Closed walks for free fermions on a graph of eleven sites and 17 bonds

Each site has one fermion mode, and the number of particles is free. Enclose the lowest eigenvalue E₀ of
  (a) H = (−c₁†c₂ − c₁†c₃ − c₂†c₄ − c₂†c₅ − c₃†c₅ − c₃†c₆ − c₃†c₇ − c₄†c₆ − c₅†c₇ − c₅†c₈ − c₆†c₈ − c₆†c₉ − c₇†c₈ − c₇†c₁₀ − c₈†c₁₁ − c₉†c₁₀ − c₁₀†c₁₁ + h.c.)
  (b) H = (−3c₁†c₂ − 2c₁†c₃ − 3c₂†c₄ − 3c₂†c₅ − c₃†c₅ − 2c₃†c₆ − c₃†c₇ − c₄†c₆ − 2c₅†c₇ − c₅†c₈ − 2c₆†c₈ − c₆†c₉ − c₇†c₈ − 3c₇†c₁₀ − 2c₈†c₁₁ − 3c₉†c₁₀ − 3c₁₀†c₁₁ + h.c.)

Bounds, including intermediate ones, are rounded outwards (lower ones down, upper ones up). Percentages come from the rounded numbers as printed.

(a) Let T be the one-particle matrix. Filling its negative levels gives E₀ = (tr T − S)/2, with S = tr |T|. S is bounded through the traces of powers of T, which are sums over closed walks. Here tr T = 0. Applied to each site's unit vector, T, T² and T³ give
  site 1 (and 11, in another order): (0, −1, −1, 0, 0, 0, 0, 0, 0, 0, 0), (2, 0, 0, 1, 2, 1, 1, 0, 0, 0, 0), (0, −5, −6, −1, −1, −1, −2, −4, −1, −1, 0)
  site 2 (and 10): (−1, 0, 0, −1, −1, 0, 0, 0, 0, 0, 0), (0, 3, 2, 0, 0, 1, 1, 1, 0, 0, 0), (−5, 0, −2, −4, −7, −3, −3, −2, −1, −1, −1)
  site 3 (and 8): (−1, 0, 0, 0, −1, −1, −1, 0, 0, 0, 0), (0, 2, 4, 1, 1, 0, 1, 3, 1, 1, 0), (−6, −2, −2, −2, −10, −9, −9, −2, −1, −2, −4)
  site 4 (and 9): (0, −1, 0, 0, 0, −1, 0, 0, 0, 0, 0), (1, 0, 1, 2, 1, 0, 0, 1, 1, 0, 0), (−1, −4, −2, 0, −2, −5, −3, −1, 0, −1, −1)
  site 5 (and 7): (0, −1, −1, 0, 0, 0, −1, −1, 0, 0, 0), (2, 0, 1, 1, 4, 2, 2, 1, 0, 1, 1), (−1, −7, −10, −2, −4, −3, −7, −9, −3, −3, −2)
  site 6: (0, 0, −1, −1, 0, 0, 0, −1, −1, 0, 0), (1, 1, 0, 0, 2, 4, 2, 0, 0, 1, 1), (−1, −3, −9, −5, −3, 0, −3, −9, −5, −3, −1)
Their squared norms add up to tr T² = 2·2 + 2·3 + 2·4 + 2·2 + 2·4 + 4 = 34, tr T⁴ = 2·11 + 2·16 + 2·34 + 2·9 + 2·33 + 28 = 234 and tr T⁶ = 2·86 + 2·119 + 2·335 + 2·62 + 2·331 + 250 = 2116. By Hölder's inequality, √((tr T²)³/tr T⁴) ≤ S ≤ √(n tr T²) for n sites. That is √(34³/234) ≤ S ≤ √(11·34), or 12.9601 ≤ S ≤ 19.3391.

By the rows' sums of absolute values, every level has a size x between 0 and 4. Sum over the levels a polynomial that is nonnegative there, and whose only odd power is x:
  (2x − 3)²(4 − x)(x + 7) = −4x⁴ + 139x² − 363x + 252, so S ≤ (−4·234 + 139·34 + 252·11)/363 = 6562/363 ≤ 18.0772
  (x² − 4x + 3)²(x² + 8x + 19) = x⁶ − 23x⁴ + 235x² − 384x + 171, so S ≤ (2116 − 23·234 + 235·34 + 171·11)/384 = 6605/384 ≤ 17.2006
  x(2x − 5)²(4 − x)(36x² + 324x + 845) = −144x⁶ + 4504x⁴ − 56325x² + 84500x, so S ≥ (144·2116 − 4504·234 + 56325·34)/84500 ≥ 13.7966
Finally, E₀ = −S/2.

Hence −8.6003 ≤ E₀ ≤ −6.8983, a gap of 25% of the upper bound's depth below the spectrum's mean (at 0). Numerically (uncertified) E₀ ≈ −8.0819, so the upper bound has 70% of the slack.

(b) Here tr T = 0. Applied to each site's unit vector, T, T² and T³ give
  site 1 (and 11): (0, −3, −2, 0, 0, 0, 0, 0, 0, 0, 0), (13, 0, 0, 9, 11, 4, 2, 0, 0, 0, 0), (0, −99, −47, −4, −4, −9, −22, −21, −4, −6, 0)
  site 2 (and 10): (−3, 0, 0, −3, −3, 0, 0, 0, 0, 0, 0), (0, 27, 9, 0, 0, 3, 6, 3, 0, 0, 0), (−99, 0, −12, −84, −105, −24, −12, −12, −3, −18, −6)
  site 3 (and 8): (−2, 0, 0, 0, −1, −2, −1, 0, 0, 0, 0), (0, 9, 10, 2, 2, 0, 2, 6, 2, 3, 0), (−47, −12, −4, −27, −47, −36, −29, −4, −9, −12, −21)
  site 4 (and 9): (0, −3, 0, 0, 0, −1, 0, 0, 0, 0, 0), (9, 0, 2, 10, 9, 0, 0, 2, 1, 0, 0), (−4, −84, −27, 0, −4, −19, −22, −9, 0, −3, −4)
  site 5 (and 7): (0, −3, −1, 0, 0, 0, −2, −1, 0, 0, 0), (11, 0, 2, 9, 15, 4, 2, 2, 0, 6, 2), (−4, −105, −47, −4, −8, −17, −52, −29, −22, −12, −22)
  site 6: (0, 0, −2, −1, 0, 0, 0, −2, −1, 0, 0), (4, 3, 0, 0, 4, 10, 4, 0, 0, 3, 4), (−9, −24, −36, −19, −17, 0, −17, −36, −19, −24, −9)
So tr T² = 2·13 + 2·27 + 2·10 + 2·10 + 2·15 + 10 = 160, tr T⁴ = 2·391 + 2·864 + 2·242 + 2·271 + 2·495 + 182 = 4708 and tr T⁶ = 2·13100 + 2·29259 + 2·8126 + 2·8768 + 2·18276 + 5206 = 160264. By Hölder's inequality, √(160³/4708) ≤ S ≤ √(11·160), or 29.4959 ≤ S ≤ 41.9524.

Now x ≤ 9:
  (2x − 7)²(9 − x)(x + 16) = −4x⁴ + 723x² − 4375x + 7056, so S ≤ (−4·4708 + 723·160 + 7056·11)/4375 ≤ 39.8775
  (x² − 8x + 12)²(x² + 16x + 76) = x⁶ − 92x⁴ + 3760x² − 12288x + 10944, so S ≤ (160264 − 92·4708 + 3760·160 + 10944·11)/12288 ≤ 36.5489
Finally, E₀ = −S/2.

Hence −18.2745 ≤ E₀ ≤ −14.7479, a gap of 24% of the upper bound's depth below the spectrum's mean (at 0). Numerically E₀ ≈ −17.6591, so the upper bound has 83% of the slack.